Temple and Lehmann bounds for a Coulomb-plus-square-root potential for bottomonium in the p wave

In the continuum in three dimensions, H = −0.2∇² + V(r), in GeV and GeV⁻¹, for two quarks of mass 5, with V(r) = −0.35/r + 0.7√r. Bound the lowest level E with ℓ = 1, using N-term polynomials in r times r² e^(−1.25r) or in r² times r² e^(−0.35r²) as reduced radial functions. Errors are relative to the kinetic energy.

Bounds are rounded outwards (lower ones down, upper ones up), and Temple's parameter ρ is rounded down. Errors and the gap come from the printed numbers.

Temple's bound, E ≥ ⟨H⟩ − σ²/(ρ − ⟨H⟩) with σ² = ⟨H²⟩ − ⟨H⟩², follows from (H − E)(H − ρ) ≥ 0. It needs a ρ above ⟨H⟩ and no higher than the rest of this sector's spectrum. Interval arithmetic shows V + 0.4/r² ≥ 1.6453 + 0.018767872/sinh²(0.32r) − 1.190289408 sech²(0.32r). That Pöschl–Teller potential, a constant plus 0.2[α²s(s − 1)/sinh²(αr) − α²b(b + 1) sech²(αr)] with α = 0.32, s = 1.58 and b = 7.14, adds 0.2[−α²(b − s − 2n)²] to that constant for n nodes. It therefore has its second level at 1.6453 + 0.2[−(0.32·3.56)²] ≈ 1.3857, so take ρ = 1.38. For reference, node counting gives 1.044908412 < E < 1.044908414, with a kinetic energy near 0.345. The tables give the N-term Ritz upper bound, that state's variance and Temple bound, and Lehmann's lower bound. Brackets give errors from the middle of the node count's interval.

For u = r² e^(−1.25r), Hu/u = 0.65/r − 0.3125 + 0.7√r. ⟨1/r⟩ = 5/8 = 0.625 and ⟨√r⟩ = 63√10 √π/256 ≈ 1.3793533, so ⟨H⟩ ≈ 1.0592973. The square is 0.4225/r² − 0.40625/r + 0.91/√r + 0.09765625 − 0.4375√r + 0.49r, so ⟨H²⟩ ≈ 0.220052 − 0.253906 + 0.697340 + 0.097656 − 0.603467 + 0.980000 ≈ 1.137675 and σ² ≈ 0.015564. Temple subtracts 0.015564/0.32070 ≈ 0.04853.
With u normalized and ru added, the matrices of 1, H and H² are S ≈ [[1, 2], [2, 4.8]], H ≈ [[1.0593, 2.1492], [2.1492, 5.52293]] and G ≈ [[1.13767, 2.31864], [2.31864, 6.51165]]. From the unrounded entries, Ritz's equation is λ² − 2.51343λ + 1.53918 ≈ 0. Lehmann's bound, the best Temple bound in the span, is the root below ρ of det(G − ρH − λ(H − ρS)), here λ² − 3.89810λ + 2.96319 ≈ 0.
N | Ritz | its σ² | its Temple bound | Lehmann
1 | 1.0593 (4.2%) | 0.0156 | 1.010 (10%) | 1.010 (10%)
2 | 1.0564 (3.3%) | 0.0216 | 0.989 (16%) | 1.0349 (2.9%)
3 | 1.0481 (0.93%) | 0.00432 | 1.0350 (2.9%) | 1.0435 (0.41%)
4 | 1.04508 (0.050%) | 0.000268 | 1.04427 (0.19%) | 1.04453 (0.11%)
6 | 1.044949 (0.012%) | 0.000154 | 1.04448 (0.12%) | 1.04476 (0.043%)
8 | 1.04490875 (0.000098%) | 3.06×10⁻⁶ | 1.0448996 (0.0026%) | 1.0449043 (0.0012%)
At N = 8 (70 ms), the Ritz state's innermost 1% of probability carries 79% of σ², and its outermost 1% carries 6%. The node count's ρ = 1.405 would take Lehmann's bound to 1.0449056 (0.00082%).

For u = r² e^(−0.35r²), Hu/u = −0.35/r + 0.7 + 0.7√r − 0.098r². ⟨1/r⟩ = 2√70/(15√π) ≈ 0.629380, ⟨√r⟩ ≈ 1.32273 and ⟨r²⟩ = 25/7 ≈ 3.57143, so ⟨H⟩ ≈ 1.05563. The square is 0.1225/r² − 0.49/r − 0.49/√r + 0.49 + 0.98√r + 0.5586r − 0.1372r² − 0.1372r^(5/2) + 0.009604r⁴, so ⟨H²⟩ ≈ 0.05716667 − 0.30839612 − 0.38200187 + 0.49000000 + 1.29627896 + 1.00449021 − 0.49000000 − 0.71295343 + 0.17150000 ≈ 1.126084 and σ² ≈ 0.01173. Temple subtracts 0.01173/0.3244 ≈ 0.03616.
Adding r²u gives S ≈ [[1, 3.57143], [3.57143, 17.8571]], H ≈ [[1.05563, 3.75814], [3.75814, 20.8965]] and G ≈ [[1.12608, 3.98739], [3.98739, 25.3583]]. From the unrounded entries, Ritz's equation is λ² − 2.52903λ + 1.55534 ≈ 0. Lehmann's is λ² − 2.83763λ + 1.85376 ≈ 0.
N | Ritz | its σ² | its Temple bound | Lehmann
1 | 1.056 (3.2%) | 0.0117 | 1.019 (7.5%) | 1.019 (7.5%)
2 | 1.056 (3.2%) | 0.0117 | 1.019 (7.5%) | 1.019 (7.5%)
3 | 1.0470 (0.61%) | 0.00495 | 1.032 (3.7%) | 1.0354 (2.8%)
4 | 1.0466 (0.49%) | 0.00442 | 1.033 (3.5%) | 1.0354 (2.8%)
6 | 1.04548 (0.17%) | 0.00248 | 1.0380 (2.0%) | 1.0395 (1.6%)
8 | 1.04518 (0.079%) | 0.00164 | 1.0402 (1.4%) | 1.0411 (1.1%)
At N = 8 (90 ms), the Ritz state's innermost 1% of probability carries 70% of σ², and its outermost 1% carries 3%.

With ρ = 1.38, the tables give at best 1.0449043 ≤ E ≤ 1.04490875, a gap of 0.0013%.